Closing an energy window from both sides: 6 electrons in 6 orbitals of the molecule CC1(O)NO1

The molecule C₂H₅NO₂ (SMILES CC1(O)NO1, with its heavy atoms numbered from the left). Bond lengths in Å: N–O5 1.44; C2–O5 1.38; C1–H6 1.09. We keep 6 electrons in 6 delocalized RHF/6-31G orbitals, named by their main parts, and freeze the other 34. Filled in the mean field: 1 = σ(N–O5) + σ(C2–O5), 2 = σ(C1–H6), 3 = σ(N–O5) − σ(C2–O5). Empty: 4 = σ*(N–O5), 5 = σ*(C2–O5), 6 = σ*(C1–H6).

H = Σ h_pq E_pq + ½ Σ (pq|rs)(E_pq E_rs − δ_qr E_ps), where E_pq = a_p†a_q + b_p†b_q, and a and b annihilate up and down electrons. Our bounds are for this finite model, defined by these rounded integrals, with h_pq = h_qp, (pq|rs) = (qp|rs) = (rs|pq) and all others zero. Repulsion integrals under 15 were replaced by their mean field. All energies are in millihartree.
h11 = −3451, h22 = −2221, h33 = −2740, h44 = −2133, h55 = −2066, h66 = −1342, h13 = 70, h14 = 249, h15 = 196, h23 = 130, h24 = −33, h25 = −19, h26 = −77, h34 = 169, h35 = −104, h45 = −61, h56 = 149
(11|11) = 745, (11|22) = 232, (11|33) = 587, (11|44) = 598, (11|55) = 606, (11|66) = 225, (22|22) = 626, (22|33) = 244, (22|44) = 200, (22|55) = 271, (22|66) = 594, (33|33) = 569, (33|44) = 554, (33|55) = 504, (33|66) = 231, (44|44) = 679, (44|55) = 450, (44|66) = 189, (55|55) = 618, (55|66) = 269, (66|66) = 609
(13|13) = 95, (14|14) = 100, (15|15) = 115, (23|23) = 47, (26|26) = 143, (34|34) = 119, (35|35) = 70, (45|45) = 17, (56|56) = 30
(11|13) = −31, (11|14) = −99, (11|15) = −78, (11|23) = −87, (11|26) = 21, (11|34) = −38, (11|35) = 30, (11|45) = 29, (11|56) = −79, (22|13) = −20, (22|15) = 20, (22|23) = 101, (22|35) = −17, (22|56) = 64, (33|14) = −57, (33|15) = −79, (33|23) = −80, (33|24) = 17, (33|26) = 17, (33|34) = −63, (33|35) = 63, (33|56) = −56, (44|12) = −26, (44|13) = 74, (44|15) = −96, (44|23) = −89, (44|26) = 19, (44|34) = 16, (44|35) = 38, (44|56) = −52, (55|13) = −85, (55|14) = −77, (55|23) = −56, (55|24) = 16, (55|26) = 23, (55|34) = −57, (55|45) = 16, (55|56) = −74, (66|13) = −22, (66|15) = 24, (66|23) = 96, (66|35) = −21, (66|56) = 67
(12|13) = −22, (13|14) = 30, (13|15) = −16, (13|34) = 37, (14|15) = 46, (14|24) = −22, (14|34) = 87, (14|35) = −31, (14|45) = −30, (15|16) = −22, (15|23) = 23, (15|25) = 16, (15|34) = 35, (15|35) = −73, (15|36) = 16, (23|35) = −19, (23|56) = 30, (24|34) = −29, (25|26) = 28, (26|36) = 35, (34|35) = −49

We want a narrow window on the energy E of the lowest singlet. Is the lower bound or the trial state more at fault? The variational 2-RDM (two-electron reduced density matrix) lower bound, or bootstrap, is a semidefinite program. Its unknowns are the one- and two-body moments (expectation values), and it minimizes ⟨H⟩ under conditions that the true state meets. The moments that it finds, the minimizer, need not be those of any state. They can be taken real, and averaged over spin rotations. We start with the sum rules ⟨N⟩ = 6, ⟨E_pq N⟩ = 6⟨E_pq⟩ and ⟨S²⟩ = 0, and with ⟨O†O⟩ ≥ 0 for every O that removes two electrons (the P condition), adds two (Q) or moves one (G). At each step we try further conditions, going on to larger ones, up to a limit, if none gains much. We shortlist them by their results, and from that list keep the cheapest that gains at least two thirds as much as the best. We then try some larger trial states, and take the smallest that would gain more than that condition did. As if full CI were out of reach, we allow at most 148 coefficients.

For orbital 1, say, n1 = E11, m1 = 2 − n1, S1 is its spin, and z1, s1 and d1 project on zero, single and double occupation. A configuration lists the number of electrons in each orbital. The upper bound comes from a cheap configuration-interaction (CI) trial state, here CI in the configurations 222000, 202002, 220200 and 121200, at −10947.668. Its main configurations, with their weights rounded down, are 222000 97.9%, 220200 0.89%, 202002 0.62%, 121200 0.50%. We start from the minimizer's likeliest configuration, and add others, now and later, in order of their gains in perturbation theory. Numbers are computed in floating point unless they are called proved. Proved bounds are rounded outwards. Unproved energies and gains can be off by 1 in their last digit, as we round them so that they add up. Working uses the printed numbers, an expectation value given without working uses the unrounded moments, and a 0 may be a small number rounded.

Step 1. P, Q and G give −10985.767, which leaves a gap of 38.099. We show a few of the moments, rounded, in units of 10⁻⁴. We mostly pick ones that differ a lot from the trial state's, or that a test below depends on.
moment | meaning | trial state | minimizer
d6 | σ*(C1–H6) doubly occupied | 63 | 87
m1 | holes in orbital 1 | 51 | 227
n5 | electrons in σ*(C2–O5) | 0 | 222
m1n5 | holes in orbital 1 times electrons in σ*(C2–O5) | 0 | 279
m3n5 | holes in orbital 3 times electrons in σ*(C2–O5) | 0 | 308
S1·S6 | spin correlation of orbital 1 and σ*(C1–H6) | 0 | 9
E51E53 | electrons from orbital 1 to σ*(C2–O5) and from orbital 3 to σ*(C2–O5) | 0 | 812
Against the trial state, the minimizer changes the terms of H that move no electrons by +37.01. Among the others, it saves most on moving two electrons from orbitals 1 and 3 to σ*(C2–O5) (−11.85), then a pair from orbital 1 to σ*(C2–O5) (−11.46), then a pair from orbital 1 to σ*(N–O5) (−10.86).
With K = n4 + n5 + n6 electrons excited, ⟨K(K − 1)⟩/⟨K⟩ would be 1 for double excitations alone. It is 1.00 in the trial state and 2.37 in the minimizer, whose excitations come in larger bunches.

Erdahl's T1 condition is ⟨O†O + OO†⟩ ≥ 0 for any sum O of products of three annihilators. The three-body terms cancel. T2 is like T1, but for products of a creator followed by two annihilators. The negative eigenvalues of the whole T1 matrix, over spin orbitals, add up to −1592 in those units, with most weight on products of the orbitals 135 (8%), 246 (7%), 256 (6%) and 134 (6%). Those of T2 add up to −8427, led by 3†25 (3%), 3†24 (2%), 4†15 (2%) and 4†35 (2%).

To find the numbered tests, we scan thousands of simple inequalities at the minimizer, and pick a few that it breaks, favouring short ones with a large estimated gain.

(1) An odd number of electrons in orbitals 1, 3 and 5 leaves a net spin. With Y = m1 + m3 − n5 − 1 and T = S1 + S3 + S5, Y + 2Tz is odd, so its square is at least 1, and averaging over rotations gives 3Y² + 4T² ≥ 3.
⟨Y²⟩ = ⟨1 − m1 − m3 + 3 n5 + 2 z1 + 2 z3 + 2 d5 + 2 m1m3 − 2 m1n5 − 2 m3n5⟩ = 10000 − 227 − 375 + 3(222) + 2(81) + 2(147) + 2(92) + 2(184) − 2(279) − 2(308) = 9898
⟨T²⟩ = ⟨¾ s1 + ¾ s3 + ¾ s5 + 2 S1·S3 + 2 S1·S5 + 2 S3·S5⟩ = ¾(65) + ¾(80) + ¾(38) + 2(−39) + 2(−12) + 2(−1) ≈ 33
⟨3Y² + 4T² − 3⟩ = 3(9898) + 4(33) − 30000 = −174, which is impossible. The trial state gives 0.

(2) The spin of orbital 1 can couple to σ*(C1–H6) only while that holds one electron, and S1·S6 is −¾ in a singlet and ¼ in a triplet. So S1·S6 ≤ ¼ s6.
⟨¼ s6 − S1·S6⟩ = ¼(6) − 9 = −7.5, which is impossible. The trial state gives 0.

Braces limit O to some orbitals. Three sets in braces give the orbitals for each of O's three factors. Doublet or quartet limits O to that spin. We can ask that a few orbitals have a positive reduced density matrix, with only the electron numbers and spins that the other orbitals can complete. Its higher moments are new unknowns, shared with any other condition on those orbitals.
A condition's cost is its number of Lagrange multipliers: one for an equation or inequality, and r(r + 1)/2 for each spin block with r rows, which makes 2034 for P, Q and G. Its least eigenvalue is that of its matrix at the current minimizer, in the moments' units, with a row for each distinct product of operators. Its gain is the rise in the bound when we add it and solve again. A density matrix has a row for each allowed state. Higher moments are chosen to make the least eigenvalue as large as possible, even where kept conditions share them.
To search for good orbitals for a type of condition, we estimate the gains of many choices, solve with up to three of the most promising, and list the best. Other candidates may just take the orbitals of a numbered test. In all we solve with 16 conditions, and list 8.
condition | cost | least eigenvalue | gain
(2) alone | 1 | – | 0.073
density matrix of {1,6} | 15 | −3.7 | 0.073
(1) for every choice of orbitals | 20 | – | 0.054
T1 on {1,3,4} | 37 | −10 | 0.131
density matrix of {1,3,5} | 105 | −1.1 | 0.455
quartet T2 on {1,3,5,6} | 300 | −28 | 1.668
doublet T2 on {4,5,6}†{1,3}{4,5} | 300 | −27 | 0.740
T2 on {1,4,5}†{1,3}{4,5} | 378 | −25 | 0.910
We keep quartet T2 on {1,3,5,6}, and the gap falls to 36.431.

We can also lower the upper bound. The trial state has 4 coefficients, one for each spin-adapted configuration, and we try some with more.
trial state | coefficients | fall in energy
the same CI with 022020, 121020, 121110, 022200, 220020, 220110, 022110 and 211200 added | 13 | 25.978
CI with no singly occupied orbital (DOCI) | 20 | 2.276
CI with a fixed number of electrons in each group of orbitals (2 in {1,5}, 2 in {2,6}, 2 in {3,4}) | 37 | 2.080
multireference CISD (up to two electrons moved from 222000, 220200 or 202002) | 112 | 31.987
We move to the same CI with 022020, 121020, 121110, 022200, 220020, 220110, 022110 and 211200 added, at −10973.646, and the gap falls to 10.453.

Step 2.
moment | meaning | trial state | minimizer
m1m2 | holes in orbital 1 times holes in σ(C1–H6) | 0 | 169
m2n4 | holes in σ(C1–H6) times electrons in σ*(N–O5) | 18 | 243
m2n6 | holes in σ(C1–H6) times electrons in σ*(C1–H6) | 241 | 338
m3n6 | holes in orbital 3 times electrons in σ*(C1–H6) | 0 | 191
E62E63 | electrons from σ(C1–H6) to σ*(C1–H6) and from orbital 3 to σ*(C1–H6) | 0 | −547
⟨K(K − 1)⟩/⟨K⟩ is 2.09, against 1.00 in the trial state.

The negative eigenvalues of T1 add up to −1012, led by 256 (8%), 246 (7%), 134 (7%) and 135 (6%). Those of T2 add up to −5314, led by 3†24 (3%), 4†34 (3%), 3†26 (2%) and 5†34 (2%).

(3) An odd number of electrons in σ(C1–H6), σ*(N–O5) and σ*(C1–H6) leaves a net spin. With Y = m2 − n4 − n6 + 1 and T = S2 − S4 − S6, Y + 2Tz is odd, so 3Y² + 4T² ≥ 3.
⟨Y²⟩ = ⟨1 + 3 m2 − n4 − n6 + 2 z2 + 2 d4 + 2 d6 − 2 m2n4 − 2 m2n6 + 2 n4n6⟩ = 10000 + 3(190) − 387 − 182 + 2(84) + 2(178) + 2(84) − 2(243) − 2(338) + 2(190) = 9911
⟨T²⟩ = ⟨¾ s2 + ¾ s4 + ¾ s6 − 2 S2·S4 − 2 S2·S6 + 2 S4·S6⟩ = ¾(22) + ¾(32) + ¾(13) − 2(2) − 2(0) + 2(0) ≈ 46
⟨3Y² + 4T² − 3⟩ = 3(9911) + 4(46) − 30000 = −83, which is impossible. The trial state gives 0.

(4) This tests the amplitude for moving an electron from σ(C1–H6) to orbital 3 with the T2 operators u = E12a6, v = E12a5 and w = E13a6, writing (u,v) for ⟨u†v + vu†⟩.
(u,u) = ⟨m2 − ½ m1m2 + ½ m1n6 − ½ m2n6 − 2 S1·S2⟩ = 190 − ½(169) + ½(130) − ½(338) − 2(−5) = 11.5
(v,v) = ⟨m2 − ½ m1m2 + ½ m1n5 − ½ m2n5 − 2 S1·S2⟩ = 190 − ½(169) + ½(244) − ½(151) − 2(−5) = 162
(w,w) = ⟨m3 − ½ m1m3 + ½ m1n6 − ½ m3n6 − 2 S1·S3⟩ = 378 − ½(152) + ½(130) − ½(191) − 2(−40) = 351.5
(u,v) = ⟨½ E65m1 − ½ E65m2⟩ = ½(−32) − ½(40) = −36
(u,w) = ⟨−E32 + ½ E32n6 + E31E12⟩ = −38 + ½(−48) + (−20) = −82
(v,w) = ⟨½ E32E65⟩ = ½(51) = 25.5
For O = 5u + v + w, (O,O) = 25(11.5) + 162 + 351.5 + 10(−36) + 10(−82) + 2(25.5) = −328, which is impossible. The trial state gives 425. Mixing in 328/753 ≈ 44% of the trial state would repair it, so alone it can close at most that much of the gap.

T2′ extends T2 by letting each of its two squares add its own single annihilators, on any of the same orbitals, to O.
We solve with 15 conditions, and list 8.
condition | cost | least eigenvalue | gain
(4) alone | 1 | – | 0.035
T2 on {1}†{2,3}{5,6} | 46 | −9.7 | 0.185
density matrix of {2,4,6} | 105 | −1.7 | 0.101
T2 on {1,4,5}†{1,3}{4,5} | 378 | −17 | 0.550
T1 on {1,5}{1,2,3,4}{2,3,4,5} | 573 | −29 | 1.879
T2′ on {4,5}†{4,5}{1,2,3} | 673 | −26 | 0.813
doublet T2 on {1,2,3,4,5}†{3,4}{1,3,4} | 820 | −24 | 0.700
T2 on {4,5,6}†{4,5}{1,2,3} | 837 | −24 | 0.785
We keep T1 on {1,5}{1,2,3,4}{2,3,4,5}, and the gap falls to 8.574.

trial state | coefficients | fall in energy
the same CI with 211002, 202011, 112200 and 020220 added | 17 | 3.728
the same CI with 211002, 202011, 112200, 020220, 121011, 022011, 112020 and 221100 added | 22 | 5.010
CI with at most two singly occupied orbitals | 110 | 2.830
multireference CISD (up to two electrons moved from 222000, 220200 or 202002) | 112 | 6.009
We move to the same CI with 211002, 202011, 112200 and 020220 added, at −10977.374, and the gap falls to 4.846.

Step 3.
moment | meaning | trial state | minimizer
m2n4 | holes in σ(C1–H6) times electrons in σ*(N–O5) | 25 | 236
m2n6 | holes in σ(C1–H6) times electrons in σ*(C1–H6) | 277 | 337
n4n6 | electrons in σ*(N–O5) times electrons in σ*(C1–H6) | 0 | 198
E51E63 | electrons from orbital 1 to σ*(C2–O5) and from orbital 3 to σ*(C1–H6) | 0 | −482
E63E25 | electrons from orbital 3 to σ*(C1–H6) and from σ*(C2–O5) to σ(C1–H6) | 6 | 32
Against the trial state, the minimizer changes the terms of H that move no electrons by +7.73. Among the others, it saves most on moving two electrons from orbitals 1 and 3 to σ*(C2–O5) and σ*(C1–H6) (−1.54), then two electrons from orbital 3 to σ*(N–O5) and σ*(C2–O5) (−1.31), then two electrons from orbital 1 to σ*(C2–O5) and σ*(C1–H6) (−1.18).
⟨K(K − 1)⟩/⟨K⟩ is 1.93, against 1.02 in the trial state.

The negative eigenvalues of T1 add up to −623, led by 256 (9%), 246 (8%), 236 (7%) and 135 (7%). Those of T2 add up to −3196, led by 6†26 (3%), 4†36 (3%), 3†26 (3%) and 4†16 (3%).

(5) This tests the amplitude for moving two electrons from orbital 3 and σ*(C2–O5) to σ(C1–H6) and σ*(C1–H6) with the T2′ operators u = E52a6, v = E63a6 and w = m2a3.
(u,u) = ⟨n6 + ½ m2n5 − ½ m2n6 − ½ n5n6 − 2 S2·S5⟩ = 179 + ½(129) − ½(337) − ½(111) − 2(1) = 17.5
(v,v) = ⟨n6 − d6 − 2 S3·S6⟩ = 179 − 84 − 2(−2) = 99
(w,w) = ⟨m2 + 2 z2⟩ = 193 + 2(85) = 363
(u,v) = ⟨E63E25⟩ = 32
(u,w) = ⟨½ E63E25⟩ = ½(32) = 16
(v,w) = ⟨−½ m2n6⟩ = −½(337) = −168.5
For O = 2u − 2v − w, (O,O) = 4(17.5) + 4(99) + 363 − 8(32) − 4(16) + 4(−168.5) = −165, which is impossible. The trial state gives 19.1.

We solve with 20 conditions, and list 9. From a long list like this one we also drop some at random, but never the best of all.
condition | cost | least eigenvalue | gain
(5) with any coefficients | 6 | −19 | 0.023
quartet T2 on {2,3,5,6} | 300 | −9.0 | 0.308
doublet T2 on {1,3,5,6}†{2}{1,5,6} | 300 | −11 | 0.120
T1 on {2,3,5}{2,3,5}{1,2,3,6} | 379 | −13 | 0.605
T2′ on {2,5,6}†{2,3}{3,6} | 480 | −9.6 | 0.061
T2′ on {4,5}†{4,5}{1,2,3} | 673 | −5.0 | 0.121
density matrix of {2,3,5,6} | 860 | −1.1 | 1.085
doublet T2 on {1,2,4,5,6}†{2,3,6}{2,5,6} | 2485 | −21 | 0.547
all of T1 | 2695 | −30 | 1.911
We keep all of T1, and the gap falls to 2.935.

trial state | coefficients | fall in energy
the same CI with 121011, 022011, 112020 and 200202 added | 22 | 1.298
the same CI with 121011, 022011, 112020, 200202, 221100, 221010, 101202 and 101022 added | 26 | 1.830
CISD (up to two electrons moved from 222000) | 55 | 0.988
CISDT (up to three electrons moved from 222000) | 120 | 1.075
The condition gained more, so the trial state stays.

Step 4.
moment | meaning | trial state | minimizer
m1m2 | holes in orbital 1 times holes in σ(C1–H6) | 3 | 81
m1n6 | holes in orbital 1 times electrons in σ*(C1–H6) | 0 | 78
n4n6 | electrons in σ*(N–O5) times electrons in σ*(C1–H6) | 0 | 78
E62² | a pair from σ(C1–H6) to σ*(C1–H6) | −1557 | −1648
E51E63 | electrons from orbital 1 to σ*(C2–O5) and from orbital 3 to σ*(C1–H6) | 0 | −335
⟨K(K − 1)⟩/⟨K⟩ is 1.46, against 1.02 in the trial state.

The whole T1 matrix has hardly any negative part. The negative eigenvalues of T2 add up to −208, led by 6†26 (10%), 6†66 (6%), 4†34 (4%) and 5†15 (4%).

We solve with 9 conditions, and list 8.
condition | cost | least eigenvalue | gain
T2′ on {1,2,3,5,6}†{6}{2,3,6} | 685 | −1.7 | 0.007
T2 on {3,5,6}†{2,6}{2,3,5,6} | 786 | −4.8 | 0.026
density matrix of {2,3,5,6} | 860 | −0.49 | 0.117
doublet T2 on {2,3,5,6}†{2,6}{2,3,5,6} | 1176 | −10 | 0.041
density matrices of {1,2,3,6} and {2,3,5,6} | 1720 | −0.82 | 0.125
quartet T2 | 4095 | −0.95 | 0.083
T2 on {2,3,4,5,6}†{1,2,5,6}{1,2,3,5,6} | 8535 | −12 | 0.070
T2′ on {1,3,4,5,6}†{1,2,3,4,5}{1,2,3,5,6} | 19503 | −15 | 0.413
The last addition has cut the gain of the density matrix of {2,3,5,6} from 1.085 to 0.117. We keep T2′ on {1,3,4,5,6}†{1,2,3,4,5}{1,2,3,5,6}, and the gap falls to 2.522.

trial state | coefficients | fall in energy
the same CI with 121011, 022011, 112020, 200202, 221100, 221010, 101202 and 101022 added | 26 | 1.830
CISD (up to two electrons moved from 222000) | 55 | 0.988
multireference CISD (up to two electrons moved from 222000 or 220200) | 85 | 1.808
CISDT (up to three electrons moved from 222000) | 120 | 1.075
We move to the same CI with 121011, 022011, 112020, 200202, 221100, 221010, 101202 and 101022 added, at −10979.204, and the gap falls to 0.692.

We stop here, as the conditions have grown too costly.

These four additions cost 23071. Leaving out each addition in turn would lose 0.000, 0.000, 0.019 and 0.413. So T1 on {1,5}{1,2,3,4}{2,3,4,5}, for one, could now be dropped. For comparison, with the last trial state, P, Q and G would leave 1.110 with all of T1 at a cost of 2695, or 0.611 with all of T2′ at a cost of 30201.

For the conditions that we kept, the Lagrange multipliers write H as a constant plus terms with nonnegative expectation values (a sum-of-squares certificate, too long to print). Rounding them and the trial state, checking in exact arithmetic and rounding the result outwards proves −10979.897 ≤ E ≤ −10979.203.
Evaluating the certificate in the trial state shows where the remaining gap is, rounded so as to add up: 0.047 in P, 0.055 in Q, 0.076 in G, 0.061 in all of T1 and 0.453 in T2′ on {1,3,4,5,6}†{1,2,3,4,5}{1,2,3,5,6}. The other conditions have under 0.001 each. Full CI, which is affordable here, gives −10979.745, so 0.541 of the gap is the trial state's own error.